Two-electron density-matrix bounds for the nitrosomethyl cation (H₂CNO⁺) with N–O at 2.3 Å, (10e, 10o)

The model geometry is planar C2v, with these bond lengths in Å: C–N 1.24; N–O 1.13; each C–H 1.10. Angles: C–N–O 180°, H1–C–N 118°. From there N–O is set to 2.3 Å, the pieces moving rigidly. H is the Coulomb Hamiltonian of 10 electrons in the 10 natural orbitals of a ¹A₁ CASSCF/cc-pVDZ solution, with 6 inner orbitals (5 a₁, 1 b₁) kept full. This finite model is defined by its integrals in double precision, and its lower bounds say nothing about the continuum.

Orbitals (C2v labels; main atomic weights):
1 (a₁): σ(C–H); H 1s 37%, C 2s 34%
2 (b₂): σ(C–H); C 2p 59%, H 1s 32%
3 (b₁): π(C–N); N 2p 64%, C 2p 36%
4 (a₁): σ(N–O); O 2p 41%, N 2p 38%
5 (b₂): in-plane π(N–O); O 2p 54%, N 2p 41%
6 (b₂): in-plane π*(N–O); N 2p 48%, O 2p 46%
7 (a₁): σ*(N–O); O 2p 59%, N 2p 24%
8 (b₁): π*(C–N); C 2p 63%, N 2p 35%
9 (a₁): σ*(C–H); H 1s 56%, C 2s 28%
10 (b₂): σ*(C–H); H 1s 57%, C 2p 38%

The determinant Φ with occupations |2222200000⟩ lies at −167.3951 hartree. E is H's lowest singlet eigenvalue, in millihartree (mEh) from there, and −E will be called the correlation energy. How closely does each positivity condition bound E, and what does it forbid?

Energy bounds are rounded outwards (lower ones down, upper ones up). The gaps and percentages that follow come from the printed numbers, and are rounded down where marked ≥.

⟨H⟩ is linear in the one- and two-electron density matrices (the moments), so its minimum under conditions that every state obeys is a lower bound, here certified in interval arithmetic. The minimizing moments are called the optimum. With annihilators a, occupations n = a†a and their total N, ⟨B†B⟩ ≥ 0 for any linear combination B of monomials aa (D), a†a† (Q) or a†a (G). For aaa (T1) or a†aa (T2), the three-electron terms cancel in ⟨B†B + BB†⟩ ≥ 0. The moments are spin-invariant, and obey the sum rules ⟨X(N − 10)⟩ = ⟨XS_z⟩ = 0 for X = 1 or a†a. So the 10 electrons form 15 singlet and 30 triplet pairs, as do the 10 holes. The 806 distinct moments fill blocks of these sizes.
operators | A₁ | A₂ | B₁ | B₂
D, Q, spin 0 | 23 | 8 | 8 | 16
D, Q, spin 1 | 13 | 8 | 8 | 16
G, spin 0 | 36 | 16 | 16 | 32
G, spin 1 | 36 | 16 | 16 | 32
T1, spin 1/2 | 100 | 64 | 66 | 100
T1, spin 3/2 | 32 | 32 | 24 | 32
T2, spin 1/2 | 304 | 192 | 200 | 304
T2, spin 3/2 | 132 | 96 | 90 | 132

H couples Φ by V = 265 mEh to a function with occupations |2222020000⟩ that lies Δ = 72 above it, so those two alone reach about Δ/2 − √(V² + Δ²/4) = −231. Full CI (5,068 ¹A₁ functions) gives a state Ψ with the leading weights |2222200000⟩ 0.367, |2222020000⟩ 0.224, |2221111000⟩ 0.154, |2220022000⟩ 0.081, |2220202000⟩ 0.079, |2202200200⟩ 0.012 and occupations 1.979, 1.974, 1.901, 1.464, 1.149, 0.851, 0.542, 0.101, 0.020, 0.019. With such a weight, Φ may lie well above the Hartree–Fock determinant, which would make relative gaps look smaller. Another singlet lies only about 52 mEh higher, so an optimum may resemble a mixture of states more than Ψ. Ψ proves E ≤ −494.08 and is numerically exact, so a lower bound's gap to that is its own slack. Among cheaper upper bounds, CISD (111 functions) gives −372, CISDT (555 functions) gives −386 and CISDTQ (1,745 functions) gives −481.9.

In the ladder, Pauli caps each spin orbital at one electron. An eigenvalue is the least value of a condition's mean square over B with coefficients of norm 1, and the last column has those below −10⁻⁵ of the next two conditions, at each optimum.
conditions | E ≥ | gap | gap over −E | seconds | eigenvalues
D | −6676 | 6181.92 | 1251% | 0.2 | Q −4.0, G −20
D+Pauli | −5679 | 5184.92 | 1049% | 0.2 | Q −1.0, G −7.6
DQ | −3557 | 3062.92 | 620% | 0.2 | G −4.0, T1 −0.50
DG | −574.0 | 79.92 | 16% | 0.3 | Q −0.13, T1 −0.13
DQG | −544.0 | 49.92 | 10% | 0.4 | T1 −0.089, T2 −0.11
DQG+T1 | −512.34 | 18.26 | 3.7% | 0.9 | T2 −0.011
DQG+T2 | −500.33 | 6.25 | 1.3% | 7.6 | T1 −0.0048
DQG+T1+T2 | −499.56 | 5.48 | 1.1% | 10 | –

D alone lets orbital 1 [σ(C–H)] hold 4.81 electrons, and Pauli closes 16% of the D gap.

The D+Pauli optimum violates Q, for example on orbitals 1, 2 [σ(C–H)]. For B = a†₁↑a†₂↑, B†B = (1−n₁↑)(1−n₂↑) = 1 − n₁↑ − n₂↑ + n₁↑n₂↑ has the rounded mean 0.000 in Ψ, but −0.849 in that optimum. In all, Q closes 41% of the D+Pauli gap. Imposing this inequality alone gives E ≥ −5336, or 16% of the gain from Q. All of Q on these 2 orbitals gives E ≥ −5054, or 29% of that gain.

The DQ optimum violates G, for example on orbitals 2 [σ(C–H)], 5 [in-plane π(N–O)], 6 [in-plane π*(N–O)] and 10 [σ*(C–H)]. Take B₁ = a†₂↑a₆↓ and B₂ = a†₁₀↑a₅↓.
rounded mean of | Ψ | DQ
B₁†B₁ = (1−n₂↑)n₆↓ = n₆↓ − n₂↑n₆↓ | 0.005 | −0.110
B₂†B₂ = n₅↓(1−n₁₀↑) = n₅↓ − n₅↓n₁₀↑ | 0.569 | −0.190
B₁†B₂ = a†₆↓a₂↑a†₁₀↑a₅↓ = a†₆↓a†₁₀↑a₅↓a₂↑ | −0.008 | 1.389
The last column's −0.190 for B₂ is already impossible, and the cross term makes it worse. For B = B₁ − B₂, ⟨B†B⟩ = −0.110 − 0.190 − 2×1.389 = −3.078, against 0.590 in Ψ. In all, G closes 98% of the DQ gap. Imposing this 2×2 block alone gains next to nothing. All of G on these 4 orbitals gives E ≥ −3553, or 0.1% of the gain from G.

The DG optimum violates Q, for example on orbitals 4 [σ(N–O)] and 7 [σ*(N–O)]. Take B₁ = a†₇↑a†₇↓ and B₂ = a†₄↑a†₄↓.
rounded mean of | Ψ | DG
B₁†B₁ = (1−n₇↑)(1−n₇↓) = 1 − n₇↑ − n₇↓ + n₇↑n₇↓ | 0.637 | 0.469
B₂†B₂ = (1−n₄↑)(1−n₄↓) = 1 − n₄↑ − n₄↓ + n₄↑n₄↓ | 0.177 | 0.121
B₁†B₂ = a₇↓a₇↑a†₄↑a†₄↓ = a†₄↑a†₄↓a₇↓a₇↑ | −0.330 | −0.290
In the last column the cross term's size exceeds the Cauchy–Schwarz limit √(0.469×0.121) = 0.238. For B = B₁ + 2B₂, ⟨B†B⟩ = 0.469 + 4×0.121 − 4×0.290 = −0.207, against 0.025 in Ψ. In all, Q closes 38% of the DG gap. Imposing this 2×2 block alone gives E ≥ −572.7, or 4.3% of the gain from Q. All of Q on these 2 orbitals gives E ≥ −567.9, or 20% of that gain.

The DQG optimum violates T1, for example on orbitals 5 [in-plane π(N–O)], 6 [in-plane π*(N–O)] and 7 [σ*(N–O)]. Take B₁ = a₇↑a₆↓a₆↑, B₂ = a₇↑a₅↓a₅↑ and B₃ = a₇↑a₆↑a₅↓ (braces are anticommutators).
rounded mean of | Ψ | DQG
{B₁†, B₁} = n₆↑n₆↓n₇↑ + (1−n₆↑)(1−n₆↓)(1−n₇↑) = 1 − n₆↑ − n₆↓ − n₇↑ + n₆↑n₆↓ + n₆↑n₇↑ + n₆↓n₇↑ | 0.482 | 0.527
{B₂†, B₂} = n₅↑n₅↓n₇↑ + (1−n₅↑)(1−n₅↓)(1−n₇↑) | 0.330 | 0.241
{B₃†, B₃} = n₅↓n₆↑n₇↑ + (1−n₅↓)(1−n₆↑)(1−n₇↑) | 0.020 | 0.008
{B₁†, B₂} = [n₇↑ + (1−n₇↑)]a†₆↑a†₆↓a₅↓a₅↑ = a†₆↑a†₆↓a₅↓a₅↑ | −0.394 | −0.345
{B₁†, B₃} = −[n₆↑n₇↑ − (1−n₆↑)(1−n₇↑)]a†₆↓a₅↓ = (1 − n₆↑ − n₇↑)a†₆↓a₅↓ | −0.015 | 0.033
{B₂†, B₃} = −[n₅↓n₇↑ − (1−n₅↓)(1−n₇↑)]a†₅↑a₆↑ = (1 − n₅↓ − n₇↑)a†₅↑a₆↑ | 0.015 | 0.053
For B = B₁ + 2B₂ − 2B₃, the last column gives ⟨B†B + BB†⟩ = 0.527 + 4×0.241 + 4×0.008 − 4×0.345 − 4×0.033 − 8×0.053 = −0.413, against 0.246 in Ψ. In all, T1 closes 63% of the DQG gap. Imposing this 3×3 block alone gives E ≥ −542.0, or 6.3% of the gain from T1. All of T1 on these 3 orbitals gives E ≥ −541.1, or 9.2% of that gain.

The DQG optimum violates T2, for example on orbitals 4 [σ(N–O)], 5 [in-plane π(N–O)] and 6 [in-plane π*(N–O)]. Take B₁ = a†₄↓a₆↓a₆↑, B₂ = a†₄↓a₅↓a₅↑ and B₃ = a†₄↓a₆↓a₅↑.
rounded mean of | Ψ | DQG
{B₁†, B₁} = (1−n₄↓)n₆↑n₆↓ + n₄↓(1−n₆↑)(1−n₆↓) = n₄↓ − n₄↓n₆↑ − n₄↓n₆↓ + n₆↑n₆↓ | 0.485 | 0.536
{B₂†, B₂} = (1−n₄↓)n₅↑n₅↓ + n₄↓(1−n₅↑)(1−n₅↓) | 0.333 | 0.263
{B₃†, B₃} = (1−n₄↓)n₅↑n₆↓ + n₄↓(1−n₅↑)(1−n₆↓) | 0.023 | 0.019
{B₁†, B₂} = [(1−n₄↓) + n₄↓]a†₆↑a†₆↓a₅↓a₅↑ = a†₆↑a†₆↓a₅↓a₅↑ | −0.394 | −0.345
{B₁†, B₃} = [(1−n₄↓)n₆↓ − n₄↓(1−n₆↓)]a†₆↑a₅↑ = −(n₄↓ − n₆↓)a†₆↑a₅↑ | 0.015 | −0.030
{B₂†, B₃} = [(1−n₄↓)n₅↑ − n₄↓(1−n₅↑)]a†₅↓a₆↓ = −(n₄↓ − n₅↑)a†₅↓a₆↓ | −0.015 | −0.072
For B = B₁ + 2B₂ + 2B₃, the last column gives ⟨B†B + BB†⟩ = 0.536 + 4×0.263 + 4×0.019 − 4×0.345 − 4×0.030 − 8×0.072 = −0.412, against 0.273 in Ψ. In all, T2 closes 87% of the DQG gap. Imposing this 3×3 block alone gives E ≥ −542.5, or 3.4% of the gain from T2. All of T2 on these 3 orbitals gives E ≥ −541.3, or 6.2% of that gain.

The DQG+T1 optimum violates T2, for example on orbitals 3 [π(C–N)], 5 [in-plane π(N–O)], 8 [π*(C–N)] and 9, 10 [σ*(C–H)]. Take B₁ = a†₅↓a₁₀↑a₃↑, B₂ = a†₁₀↓a₁₀↑a₈↑ and B₃ = a†₉↓a₉↑a₈↑, with {B₁†, B₃} = 0.
rounded mean of | Ψ | DQG+T1
{B₁†, B₁} = n₃↑(1−n₅↓)n₁₀↑ + (1−n₃↑)n₅↓(1−n₁₀↑) = n₅↓ − n₃↑n₅↓ + n₃↑n₁₀↑ − n₅↓n₁₀↑ | 0.02926 | 0.03937
{B₂†, B₂} = n₈↑n₁₀↑(1−n₁₀↓) + (1−n₈↑)(1−n₁₀↑)n₁₀↓ | 0.00495 | 0.00384
{B₃†, B₃} = n₈↑n₉↑(1−n₉↓) + (1−n₈↑)(1−n₉↑)n₉↓ | 0.00406 | 0.00245
{B₁†, B₂} = [n₁₀↑ + (1−n₁₀↑)]a†₃↑a†₁₀↓a₈↑a₅↓ = a†₃↑a†₁₀↓a₈↑a₅↓ | 0.00214 | 0.00518
{B₂†, B₃} = [n₈↑ + (1−n₈↑)]a†₉↓a†₁₀↑a₁₀↓a₉↑ = a†₉↓a†₁₀↑a₁₀↓a₉↑ | −0.00296 | −0.00311
For B = B₁ − 5B₂ − 6B₃, the last column gives ⟨B†B + BB†⟩ = 0.03937 + 25×0.00384 + 36×0.00245 − 10×0.00518 − 60×0.00311 = −0.01483, against 0.10017 in Ψ. In all, T2 closes 70% of the DQG+T1 gap. Imposing this 3×3 block alone gains next to nothing. All of T2 on these 5 orbitals gives E ≥ −512.30, or 0.3% of the gain from T2.

The optima's moments, here and above, are uncertified. In this selection, n with no arrow counts both spins, and S is an orbital's spin.
rounded mean of | Ψ | DQG+T1+T2 | DQG+T1 | DQG | DQ
n₁ | 1.979 | 1.976 | 1.972 | 1.966 | 1.000
n₂ | 1.974 | 1.968 | 1.960 | 1.961 | 1.000
n₃ | 1.901 | 1.888 | 1.873 | 1.827 | 1.000
n₄ | 1.464 | 1.483 | 1.531 | 1.594 | 1.000
n₅ | 1.149 | 1.163 | 1.172 | 1.183 | 1.000
n₆ | 0.851 | 0.790 | 0.768 | 0.745 | 1.000
n₇ | 0.542 | 0.575 | 0.560 | 0.534 | 1.000
n₈ | 0.101 | 0.114 | 0.118 | 0.128 | 1.000
n₉ | 0.020 | 0.022 | 0.024 | 0.033 | 1.000
n₁₀ | 0.019 | 0.020 | 0.022 | 0.029 | 1.000
a†₆↑a†₆↓a₅↓a₅↑ | −0.394 | −0.385 | −0.392 | −0.345 | 0.152
a†₇↑a†₇↓a₄↓a₄↑ | −0.330 | −0.311 | −0.318 | −0.290 | 0.035
a†₈↑a†₈↓a₃↓a₃↑ | −0.169 | −0.168 | −0.168 | −0.185 | −0.018
S₆·S₇ | −0.101 | −0.097 | −0.086 | −0.070 | 0.000
S₄·S₅ | −0.101 | −0.096 | −0.075 | −0.100 | 0.000

So −499.56 ≤ E ≤ −494.08. CISD provably holds at least 372/544.0 ≥ 68.3% of the correlation energy by DQG, and 372/499.56 ≥ 74.4% by DQG+T1+T2.